The best order of 7 unequal ions on a ring

7 classical particles move on a circle of radius 1: 3 of kind A (charge q = 2), 3 of kind B (charge q = 3) and 1 of kind C (charge q = 6). A pair at chord distance r adds qq′/r. Find the order in the ground state, and enclose its energy E₀.

Bounds, including the cost of other orders, are rounded outwards (lower ones down, upper ones up), and the closest rival's energy down and its slack up. Percentages come from the printed bounds.

Clusters first. Each pair is best off diametrically opposite, which gives AA 3 × 2, AB 9 × 3, AC 3 × 6, BB 3 × 4.5, BC 3 × 9. So E₀ ≥ 91.5. The sum of a triple's three such pair energies has the minimum (certified as below) AAA 6.928 (×1), AAB 9.206 (×9), AAC 15.816 (×3), ABB 12.079 (×9), ABC 20.409 (×9), BBB 15.588 (×1), BBC 25.733 (×3). Each pair lies in 5 triples, and dividing the total by 5 gives E₀ ≥ 104.48. The 35 clusters of 4, divided by 10, give 114.74. The 21 clusters of 5, divided by 10, give 123.30.

In a fixed cyclic order a pair's angle θ stays between 0 and 2π, and with r = 2 sin(θ/2) its energy has a second derivative of at least (1/8)qq′. Under shifts δ with Σqδ = 0, the pairs' Taylor terms ½ × (1/8)qq′(δ − δ′)² add up to (21/16)Σqδ², as Σq = 21. So trial angles with net torques G (per radian) bound their whole order by E ≥ E_trial − Σ (4/21)G²/q. Take ABABBAC at 0, 46.7, 92.4, 138.2, 190.6, 237.5, 298.8 degrees. For each later particle, a row gives the distance, the pair energy and the torque on that particle, each calculated from the angles.
A₁ | 0.793, 7.569128, 8.7666 | 1.444, 2.771003, 1.3286 | 1.868, 3.211288, 0.6131 | 1.991, 3.012881, −0.1397 | 1.753, 2.281212, −0.6258 | 1.018, 11.78686, −9.9652
B₂ | 0.777, 7.725589, 9.1668 | 1.433, 6.282267, 3.06 | 1.902, 4.732924, 0.7712 | 1.991, 3.013373, −0.1424 | 1.617, 11.131674, −4.0512
A₃ | 0.778, 7.709626, 9.1256 | 1.512, 3.969023, 1.719 | 1.908, 2.096482, 0.3295 | 1.947, 6.162829, −0.7227
B₄ | 0.883, 10.19239, 10.3568 | 1.524, 3.936473, 1.6721 | 1.971, 9.130535, 0.7804
B₅ | 0.796, 7.538661, 8.6896 | 1.62, 11.11054, 4.0213
A₆ | 1.02, 11.769498, 9.9308
particle | G | slack
A₁ | 0.0224 | 4.78×10⁻⁵
B₂ | −0.0378 | 9.07×10⁻⁵
A₃ | 0.044 | 0.000184
B₄ | −0.0106 | 7.13×10⁻⁶
B₅ | −0.0036 | 8.23×10⁻⁷
A₆ | −0.0078 | 5.79×10⁻⁶
C₇ | −0.0066 | 1.38×10⁻⁶
The rows' pair energies sum to 30.632372 + 32.885827 + 19.93796 + 23.259398 + 18.649201 + 11.769498. The minimum for ABABBAC is therefore in [137.13391, 137.13426].

trial for ABABBAC | lower | upper | gap/E₀
equal spacing | 128 | 139 | 8.0%
equilibrium rounded to 5° | 135.6 | 137.4 | 1.3%
equilibrium rounded to 1° | 137.03 | 137.15 | 0.088%
equilibrium rounded to 0.1° | 137.13391 | 137.13426 | 0.00026%
Measured from the final upper bound, the cluster bounds leave 33%, 24%, 16% and 10%.

The closest rival, AABBBAC, taken at 0, 40.3, 86, 138.4, 191, 237.9, 299.2, has the torques 0.003, −0.031, 0.005, −0.021, 0.0004, 0.021, 0.022, so it can't go below its energy less its slack, 137.1447 − 0.0002 = 137.1445. Certifying all 10 orders (up to rotation and reflection) at their equilibria, in interval arithmetic, took 0.02 s.
rank | order | spacings, each to the nearest degree | E, at least
1 | ABABBAC | 47, 46, 46, 52, 47, 61, 61 | 137.13423
2 | AABBBAC | 40, 46, 52, 53, 47, 61, 61 | 137.1446
3 | ABABABC | 47, 46, 46, 46, 46, 69, 61 | 137.2273
4 | AABBABC | 40, 46, 52, 46, 46, 69, 61 | 137.2328
5 | AABABBC | 40, 45, 46, 46, 53, 69, 61 | 137.255
6 | AABBACB | 39, 45, 52, 47, 61, 69, 46 | 137.260
7 | AABACBB | 39, 45, 47, 61, 69, 53, 45 | 137.283
8 | AAABBBC | 40, 39, 45, 52, 53, 69, 61 | 137.297
9 | AABABCB | 39, 45, 46, 46, 69, 69, 46 | 137.356
10 | AAABBCB | 39, 39, 45, 53, 69, 69, 46 | 137.420
The first equilibrium's energy is at most 137.13424. So 137.13423 ≤ E₀ ≤ 137.13424, and the ground state is ABABBAC. Any inequivalent order costs at least 0.010 more, about 0.0073% of E₀.